Delsarte–Yudin bounds for 102 pure states on ℂP² with the Riesz repulsion 1/√r

N = 102 pure states of a system with 3 levels act as classical particles. Unit vectors x and y have the distance r = √(1 − |⟨x,y⟩|²). The energy E sums 1/√r over all 5151 pairs, and E₀ is its minimum.

Bounds are rounded outwards (lower ones down, upper ones up). Gaps come from the printed bounds, and shares of the gap are rounded so that they add up.

With t = |⟨x,y⟩|², a pair has f(t) = 1/(1 − t)^(1/4). The zonal polynomials of ℂP² are P₁ = (3t − 1)/2, P₂ = (10t² − 8t + 1)/3, P₃ = (35t³ − 45t² + 15t − 1)/4, P₄ = (126t⁴ − 224t³ + 126t² − 24t + 1)/5, P₅ = (462t⁵ − 1050t⁴ + 840t³ − 280t² + 35t − 1)/6, P₆ = (1716t⁶ − 4752t⁵ + 4950t⁴ − 2400t³ + 540t² − 48t + 1)/7, … By the addition theorem, each structure factor S_k = 1 + (1/51) Σ_pairs P_k(t) is a sum of squares. For h = Σ c_k P_k,
E = 5202 c₀ − 51 h(1) + Σ_pairs (f − h) + 51 Σ_(k≥1) c_k S_k,
so E₀ ≥ 5202 c₀ − 51 h(1) if h ≤ f and c₁, c₂, … ≥ 0.

Where should h touch f? The uniform moments are ⟨t^j⟩ = 1/3, 1/6, 1/10, 1/15, 1/21, 1/28, 1/36, … If S₁ to S_m vanished, a particle's 101 partners would have Σ t^j = 102⟨t^j⟩ − 1 = 33, 16, 46/5, 29/5, 27/7, 37/14, 11/6, … up to j = m. Rule m, the Gauss or Radau quadrature for these sums, puts w partners at each root t of a polynomial. As f's derivatives are nonnegative, its Hermite interpolant there is an h ≤ f. Each has c_k ≥ 0, and proves E₀ ≥ 51 Σ w f. The last column is the rule's own 1 + Σ w P_(m+1)(t), which no real configuration can make negative. All entries are calculated from the unrounded t and w.
m | polynomial | t (w) | f(t) | lower bound | S_(m+1)
1 | 101t − 33 | 0.327 (101) | 1.104 | 5686 | −17
2 | t(33t − 16) | 0 (32.94), 16/33 (68.06) | 1.000, 1.180 | 5777.0 | −13
3 | 155t² − 118t + 14 | 0.147 (62.15), 0.614 (38.85) | 1.041, 1.269 | 5812.2 | −6.1
4 | t(70t² − 65t + 12) | 0 (15.58), 0.254 (58.55), 0.674 (26.86) | 1.000, 1.076, 1.324 | 5821.77 | −3.7
5 | 385t³ − 435t² + 125t − 7 | 0.074 (34.84), 0.349 (45.67), 0.707 (20.49) | 1.019, 1.113, 1.359 | 5824.729 | −0.15
6 | t(98t³ − 112t² + 33t − 2) | 0 (1.7), 0.082 (34.18), 0.353 (44.81), 0.708 (20.31) | 1.000, 1.022, 1.115, 1.360 | 5824.777 | 5.3
At m = 7, 42t⁴ + 392t³ − 483t² + 142t − 8 has a root outside (0, 1). Rule 6 has S₈ = 0.056, S₉ = −1.6, S₁₀ = 2.4, S₁₁ = 0.58, S₁₂ = 1.6.

For an explicit h of degree 5, round the nodes to 0.05, 0.05, 0.35, 0.35, 0.7, 0.7 (doubled where h is tangent). Calculated unrounded and shown to 7 decimals, f's divided differences are
order 0: 1.0129059, 1.0129059, 1.1137088, 1.1137088, 1.3512002, 1.3512002
order 1: 0.2665542, 0.3360098, 0.4283495, 0.6785467, 1.1260001
order 2: 0.2315186, 0.3077993, 0.7148489, 1.2784385
order 3: 0.2542689, 0.6262302, 1.610256
order 4: 0.5722481, 1.5138859
order 5: 1.4486735
h = 1.0129059 + 0.2665542(t − 0.05) + 0.2315186(t − 0.05)² + 0.2542689(t − 0.05)²(t − 0.35) + 0.5722481(t − 0.05)²(t − 0.35)² + 1.4486735(t − 0.05)²(t − 0.35)²(t − 0.7)
= 0.9997992 + 0.2595666t + 0.0106606t² + 0.8902189t³ − 1.6007622t⁴ + 1.4486735t⁵
= 1.139387 + 0.3918886 P₁ + 0.2465149 P₂ + 0.1444222 P₃ + 0.0671301 P₄ + 0.0188139 P₅.
Here f − h = (t − 0.05)²(t − 0.35)²(t − 0.7)² f⁽⁶⁾(ξ)/720 ≥ 0, h(1) = 2.0081567 and E₀ ≥ 5824.67.

Rule 6 violates S₉ ≥ 0. Linear programs go further, with h ≤ f proved in interval arithmetic.
degree | k > 6 held at S_k ≈ 0 | nearest shells t (w) with w ≥ 0.01, uncertified | lower bound | next S_k ≤ −0.002 (k ≤ 22) | seconds
9 | 8, 9 | 0.229 (17.67), 0.384 (34.36), 0.711 (19.55) | 5824.924 | S₁₃ = −0.019 | 0.1
13 | 8, 9, 13 | 0.232 (16.92), 0.384 (34.19), 0.711 (19.55) | 5824.924 | – | 0.1

The best of 221 numerical descents has, numerically, 102 inequivalent sites, with t from 5×10⁻⁵ to 0.781. Its verified energy gives 5824.924 ≤ E₀ ≤ 5825.576. Random positions average 5886.86, so the correlation energy (the amount that the upper bound saves) is 61.28. Relative to the correlation energy, the gap is 228% at degree 1, 79% at 2, 22% at 3, 6.2% at 4, 1.4% at 5, 1.3% at 6, 1.1% at 9 and 1.1% at 13.

Of the remaining gap of 0.652, Σ (f − h) supplies 63.0% (all shares are uncertified, and from unrounded values). Here the trial's pairs are assigned to the relaxed optimum's nearest shell in t:
r | partners, relaxed | partners, trial | share of gap
0.537 | 19.5 | 20.1 | 48.9%
0.785 | 34.2 | 30.69 | 6.5%
0.876 | 16.9 | 14.25 | 0.1%
0.903 | 0.99 | 10.24 | under 0.1%
0.968 | 29.4 | 25.73 | 7.5%
The S_k supply 37.0%, with 1.1% from those that the next table leaves out. Forbidding P_k at degree 13 adds the last column to the relative gap. A 0 means zero within the solvers' tolerance.
k | c_k | relaxed S_k | trial S_k | share of gap | loss
1 | 0.392 | 0 | 4.5×10⁻⁷ | under 0.1% | 845%
2 | 0.247 | 0 | 0.00010 | 0.2% | 185%
4 | 0.0681 | 0 | 0.0053 | 2.8% | 17%
5 | 0.0202 | 0 | 0.032 | 5.2% | 4.7%
6 | 0 | 0.33 | 1.2 | 0% | 0
7 | 0 | 4.6 | 2.9 | 0% | 0
8 | 0.00236 | 0 | 0.66 | 12.2% | 0.059%
9 | 0.00300 | 0 | 0.43 | 10.1% | 0.24%
13 | 0.000579 | 0 | 1.2 | 5.4% | 0.00087%

No slack term can exceed the gap, so a ground state has every r ≥ 0.14 (by interval bounds on the last f − h; the trial's least is 0.468) and S₁ ≤ 0.652/(51c₁) ≤ 0.033.